Is there a gap in a chain of 4 species with biased exchange?

Each site of an infinite chain has the states |0⟩, |1⟩, |2⟩, |3⟩, and H = Σhᵢ, where hᵢ acts on 2 consecutive sites as P₁ + P₂ + P₃ + P₄ + P₅ + P₆, with orthogonal projectors on
P₁: |01⟩ − 3|10⟩
P₂: 2|02⟩ − 3|20⟩
P₃: |03⟩ − 4|30⟩
P₄: |12⟩ − 2|21⟩
P₅: |13⟩ − 2|31⟩
P₆: |23⟩ − 2|32⟩
Bound Δ, the infimum of the positive spectrum over all finite defects and domain walls between zero-energy states.

All bounds are rounded outwards (lower ones down, upper ones up). The factor after “at least” comes from the printed bounds, and is rounded down.

The moves conserve the counts N(1), N(2) and N(3). Up to period 3, the repeating patterns on which no term acts are 0, 1, 2 and 3.

Upper bounds. H maps a finite defect in such patterns only to other shapes and positions of it, and any positive level among these is at least Δ (z is the Bloch phase per step, tried at ±1). A search of hundreds of defects for low levels gave these examples:
- …000 3 000… only hops, in steps of 1. On it 17H = 17 − 4z − 4z⁻¹. At z = 1 this is 9/17.
- …000 1 000… only hops, in steps of 1. On it 10H = 10 − 3z − 3z⁻¹. At z = 1 this is 2/5.
- …000 2 000… only hops, in steps of 1. On it 13H = 13 − 6z − 6z⁻¹. At z = 1 this is 1/13.

On 3 sites, h₁+h₂ splits the strings on which it acts into connected classes. Those with the lowest nonzero levels are:
001 010 100 (and 1 more with this spectrum): [[1,−3,0], [−3,10,−3], [0,−3,9]]/10, eigenvalues 0, 7/10, 13/10
002 020 200 (and 1 more with this spectrum): [[4,−6,0], [−6,13,−6], [0,−6,9]]/13, eigenvalues 0, 7/13, 19/13
012 021 102 120 201 210: [[39,−52,−39,0,0,0], [−52,144,0,0,−60,0], [−39,0,157,−60,0,0], [0,0,−60,116,0,−52], [0,−60,0,0,103,−39], [0,0,0,−52,−39,221]]/130, characteristic polynomial x(x − 2)(650x² − 1300x + 497)², eigenvalues 0, 0.515 (×2), 1.49 (×2), 2
023 032 203 230 302 320: [[561,−442,−510,0,0,0], [−442,949,0,0,−260,0], [−510,0,830,−260,0,0], [0,0,−260,1261,0,−442], [0,−260,0,0,1380,−510], [0,0,0,−442,−510,1649]]/1105, characteristic polynomial x(x − 2)(221x² − 442x + 201)², eigenvalues 0, 0.699 (×2), 1.30 (×2), 2
112 121 211 (and 5 more with this spectrum): [[1,−2,0], [−2,5,−2], [0,−2,4]]/5, eigenvalues 0, 3/5, 7/5
123 132 213 231 312 321: [[2,−2,−2,0,0,0], [−2,5,0,0,−2,0], [−2,0,5,−2,0,0], [0,0,−2,5,0,−2], [0,−2,0,0,5,−2], [0,0,0,−2,−2,8]]/5, eigenvalues 0, 3/5 (×2), 7/5 (×2), 2

Lower bounds. Let εₘ be the least nonzero level of m consecutive terms with open ends. Terms more than 1 apart commute, so their products are ≥ 0, and ‖h‖ ≤ 1. Squaring the block and adding its translates, as Knabe did, then gives Δ ≥ (mεₘ − 1)/(m − 1). Gosset and Mozgunov's weights j(m + 1 − j) on the terms give (35/32)(ε₅ − 1/7) at m = 5. A semidefinite program also finds a γ for which H² − γH splits into positive m-term pieces and positive distant products, so Δ ≥ γ.
m | largest matrix | εₘ ≥ | in the class of | Knabe | Gosset–Mozgunov | unknowns in the program | γ | seconds
2 | 6 | 0.5148 | 012 | 0.0296 | 0.0296 | 6 | 0.0769230 | 0.03
3 | 24 | 0.3271 | 0122 | none | 0.0376 | – | not run | 0.02
4 | 60 | 0.2382 | 01222 | none | 0.0454 | – | not run | 0.04
5 | 180 | 0.1896 | 012222 | none | 0.0511 | – | not run | 0.2

A short certificate, checked exactly, is M = {h₁,h₂} + ΣᵢΣ_P aᵢ(P) Pᵢ ≥ 0, where h = ΣP:
projector | a₁, a₂ | 1 − Σa
P₁ | 2/3, 10/39 | 1/13
P₂ | 6/13, 6/13 | 1/13
P₃, P₅ | 1/2, 11/26 | 1/13
P₄, P₆ | 1/3, 23/39 | 1/13
The anticommutators have total weight 1 at distance 1, as in H², and farther terms commute and have products ≥ 0. So the translates of M add up to at most H² − (1/13)H, and Δ ≥ 1/13. On each class of connected states on which a term acts, M is
001 010 100 (and 1 more with this spectrum): [[100,−417,351], [−417,1862,−1833], [351,−1833,2340]]/3900, eigenvalues 0, 0.0714, 1.03
002 020 200 (and 1 more with this spectrum): [[24,−60,36], [−60,150,−90], [36,−90,54]]/169, eigenvalues 0 (×2), 228/169
003 030 300 (and 1 more with this spectrum): [[187,−852,416], [−852,4045,−2548], [416,−2548,3536]]/7514, eigenvalues 0, 0.171, 0.863
012 021 102 120 201 210: eigenvalues 0, 0.0116, 0.0143, 1.48, 1.49, …
013 031 103 130 301 310: eigenvalues 0, 0.156, 0.191, 0.883, 0.990, …
023 032 203 230 302 320: eigenvalues 0, 0.102, 0.147, 0.971, 1.07, …
112 121 211 (and 3 more with this spectrum): [[115,−308,156], [−308,837,−442], [156,−442,260]]/975, characteristic polynomial x(24375x² − 30300x + 749), eigenvalues 0, 0.0252, 1.22
113 131 311 (and 1 more with this spectrum): [[55,−162,104], [−162,493,−338], [104,−338,260]]/650, characteristic polynomial x(32500x² − 40400x + 1407), eigenvalues 0, 0.0359, 1.21
123 132 213 231 312 321: [[516,−772,−572,312,312,0], [−772,1739,312,0,−1170,312], [−572,312,1309,−1110,0,312], [312,0,−1110,1414,312,−1508], [312,−1170,0,312,1634,−1708], [0,312,312,−1508,−1708,3936]]/1950, eigenvalues 0, 0.0000647, 0.0659, 1.13, 1.28, …

The certificate meets the last defect's level, so Δ = 1/13 exactly. The level ε₅ exceeds Δ by a factor of at least 2.4.